Consistent marginals for a spin-½ chain with XZ, YY and X terms

Each site n ∈ ℤ has a spin ½, with Pauli matrices Xₙ, Yₙ, Zₙ, and

H = Σₙ [XₙZₙ₊₁ − 1.5 YₙYₙ₊₁ + Xₙ].

Bound the ground-state energy per site, e, by requiring a cluster's density matrix to look translation invariant.

Gaps and percentages come from the printed, rounded numbers, unless stated otherwise.

On sites 1…4, sharing each term equally among its copies gives

K = (1/3) (X₁Z₂ + X₂Z₃ + X₃Z₄) − (1/2) (Y₁Y₂ + Y₂Y₃ + Y₃Y₄) + (1/4) (X₁ + X₂ + X₃ + X₄),

whose translates add up to H. The lowest of the 16 levels of K is −2.1181. So e ≥ −2.119 (bounds are verified and rounded outwards). Averaged over translations, the true state has the same reduced density matrix (marginal) on sites 1, 2, 3 and on 2, 3, 4, and minimizing ⟨K⟩ under that condition raises the bound to −2.006. To see what matters, each row below requires one more operator to have the same mean on all its copies in the cluster. Each was picked for its gain and simplicity, from up to 13 tried at that step.

operator | copies' means in the previous optimal density matrix | e ≥ | part of the full gain so far | lost if only this row is dropped (from unrounded values)
XₙZₙ₊₁ | −0.69, −0.40, −0.69 | −2.094 | 22% | 51%
Xₙ | −0.71, −0.40, −0.39, −0.64 | −2.027 | 81% | 41%
Zₙ | 0.29, 0.21, 0.32, 0.42 | −2.015 | 92% | 18%
ZₙZₙ₊₁ | −0.10, −0.01, −0.12 | −2.006 | 100% | 8%

The multipliers of these conditions add terms that cancel between translates. Rounded, they give the certificate

K′ = 0.1 X₁Z₂ + 0.6 X₂Z₃ + 0.3 X₃Z₄ − 0.5 Y₁Y₂ − 0.5 Y₂Y₃ − 0.5 Y₃Y₄ + 0.05 X₁ + 0.35 X₂ + 0.5 X₃ + 0.1 X₄ + 0.1 Z₁ − 0.2 Z₂ − 0.05 Z₃ + 0.15 Z₄ − 0.1 Z₁Z₂ + 0.2 Z₂Z₃ − 0.1 Z₃Z₄.

The lowest of the 16 levels of K′ is −2.0117. So e ≥ −2.012. The last row's −2.006 uses the multipliers before rounding, in a separate certificate.

Matrix-product states of bond dimension χ give e ≤ −1.917 (χ = 2) and −1.929 (χ = 4 to 32). The best product state found has −1.688, so the correlation energy is about 0.241. The table's three lower bounds impose no condition, equal means for the terms of H, and equal marginals. The gap from the third to −1.929 is given relative to the correlation energy.

cluster | states | no condition | terms of H | marginals | gap | time
1, 2 | 4 | −2.637 | −2.629 | −2.629 | 290% | 0.3 s
1, 2, 3 | 8 | −2.206 | −2.062 | −2.060 | 54% | 0.02 s
1…4 | 16 | −2.119 | −2.020 | −2.006 | 32% | 0.02 s
1…5 | 32 | −2.075 | −1.982 | −1.972 | 18% | 0.03 s
1…6 | 64 | −2.044 | −1.963 | −1.955 | 11% | 0.1 s
1…7 | 128 | −2.026 | −1.952 | −1.947 | 7.5% | 2 s

Hence −1.947 ≤ e ≤ −1.929. The lower bound comes from the marginals on sites 1…7, by a separate certificate that is not printed. On sites 1…7, operators outside H close 22% of the gap left at −1.952.

uncertified mean | optimum on 4 spins | on 7 | trial state
XₙZₙ₊₁ | −0.499 | −0.475 | −0.494
YₙYₙ₊₁ | 0.705 | 0.652 | 0.609
Xₙ | −0.449 | −0.494 | −0.522
Zₙ | 0.301 | 0.299 | 0.324
ZₙZₙ₊₁ | −0.055 | −0.039 | −0.042

The optimum has entropy under 0.01 bits on sites 1…4 but 0.78 on 1, 2, 3, a drop that no translation-invariant state can have. On 1…7 the drop is 0.74 bits.

With coefficient g on O = Xₙ, equal marginals within sites 1…6 and freshly optimized trial states with χ ≤ 16 give:

g | e ≥ | e ≤ | product state | gap | ⟨O⟩ at the optimum | in the trial state
0.25 | −1.715 | −1.677 | −1.512 | 23% | −0.128 | −0.122
0.5 | −1.763 | −1.724 | −1.547 | 22% | −0.262 | −0.259
1 | −1.955 | −1.929 | −1.688 | 11% | −0.489 | −0.522
1.5 | −2.240 | −2.227 | −1.922 | 4.3% | −0.643 | −0.661
2 | −2.5894 | −2.5835 | −2.2500 | 1.8% | −0.748 | −0.756